Delsarte–Yudin bounds for 6 particles on a circle with the flat-topped repulsion exp(−r⁴)

N = 6 classical particles lie on the unit circle in ℝ², and r is the chord between two. The energy E sums exp(−r⁴) over all 15 pairs, and E₀ is its minimum. Particles may coincide.

Bounds are rounded outwards (lower ones down, upper ones up). Gaps and the slack on the trial come from the printed bounds.

Write exp(−r⁴) as f(t), with t = x·y = 1 − r²/2. For a pair at the angle θ put P_k(t) = cos kθ. By the addition theorem, each structure factor S_k = 1 + (1/3) Σ_pairs P_k(t) is a sum of squares. For h = Σ c_k P_k,
E = 18 c₀ − 3 h(1) + Σ_pairs (f − h) + 3 Σ_(k≥1) c_k S_k,
so E₀ ≥ 18 c₀ − 3 h(1) if h ≤ f and c₁, c₂, … ≥ 0. Numerically f = 0.303 + 0.497 P₁ + 0.255 P₂ + 0.0428 P₃ − 0.0477 P₄ − 0.0434 P₅ − 0.0135 P₆ + … The negative P₄ term rules out h = f.

Linear programs find h, and interval arithmetic proves h ≤ f. The dual optimum (uncertified) gives a particle w partners at each contact point t, and its first negative S_k shows the least degree worth trying next.
degree | t (w) with w ≥ 0.01 | f(t) | lower bound | next S_k ≤ −0.002 (k ≤ 30) | seconds
1 | −0.2 (5) | 0.003 | 0.04 | S₂ = −3.6 | 0.03
2 | −1 (1.8), 0.25 (3.2) | 1×10⁻⁷, 0.105 | 1.011 | S₃ = −3.0 | 0.04
3 | −0.875 (2), 0.167 (2.6), 1 (0.36) | 8×10⁻⁷, 0.062, 1 | 1.563 | S₆ = −2.1 | 0.04
6 | −1 (0.71), −0.778 (1.4), 0.176 (2.5), 1 (0.36) | 1×10⁻⁷, 3×10⁻⁶, 0.066, 1 | 1.580 | S₇ = −1.8 | 0.04
8 | −0.94 (1.6), −0.5 (0.62), 0.174 (2.4), 1 (0.38) | 3×10⁻⁷, 0.0001, 0.065, 1 | 1.601 | – | 0.05

The best of 300 descents puts the particles on 5 sites, to within r = 0.02: 1 site holding 2 and 4 sites holding 1. Pairs of sites lie at t = −0.918 (×1), −0.830 (×2), −0.714 (×2), 0.202 (×2), 0.378 (×3). Its S_k start 0.092, 0.14, 0.26, 0.63, 5.4, 0.045. Its verified energy gives 1.601 ≤ E₀ ≤ 1.953. Relative to the upper bound, the gap is 98% at degree 1, 48% at 2, 20% at 3, 19% at 6 and 18% at 8.

A short certificate is exactly
h = 0.25 + 0.43 P₁ + 0.24 P₂ + 0.07 P₃,
with h ≤ f proved on 8 subintervals. It has h(1) = 0.99 against f(1) = 1, so E₀ ≥ 1.530. Its slack on the trial is 0.423. From unrounded values, the S_k supply 65.3% of that, including S₁ (28.2%), S₂ (24.0%) and S₃ (13.1%). The table shares out the rest, assigning the trial's pairs to the nearest local minimum of f − h.
t | P₁, P₂, P₃ | f | h | pairs | share of slack
−0.826 | −0.826, 0.365, 0.224 | 2×10⁻⁶ | −0.002 | 7 | 4.9%
0.155 | 0.155, −0.952, −0.45 | 0.057 | 0.057 | 7 | 27.4%
1 | 1, 1, 1 | 1.000 | 0.990 | 1 | 2.4%

The same h gives E₀ ≥ 0.125N² − 0.495N for every N.
N | lower | trial's sites × occupancy | upper
4 | 0.0200 | 4×1 | 0.0733
5 | 0.6500 | 5×1 | 0.7406
6 | 1.530 | 1×2 + 4×1 | 1.953
7 | 2.660 | 3×2 + 1×1 | 3.206
8 | 4.040 | 4×2 | 4.294

Must particles come close? If all pairs have r ≥ r₀, h ≤ f is only needed there, and degree 30 gives E ≥ 1.828 for r₀ = 0.4, E ≥ 1.877 for r₀ = 0.5 and E ≥ 1.919 for r₀ = 0.6. The upper bound isn't exceeded, so this decides nothing.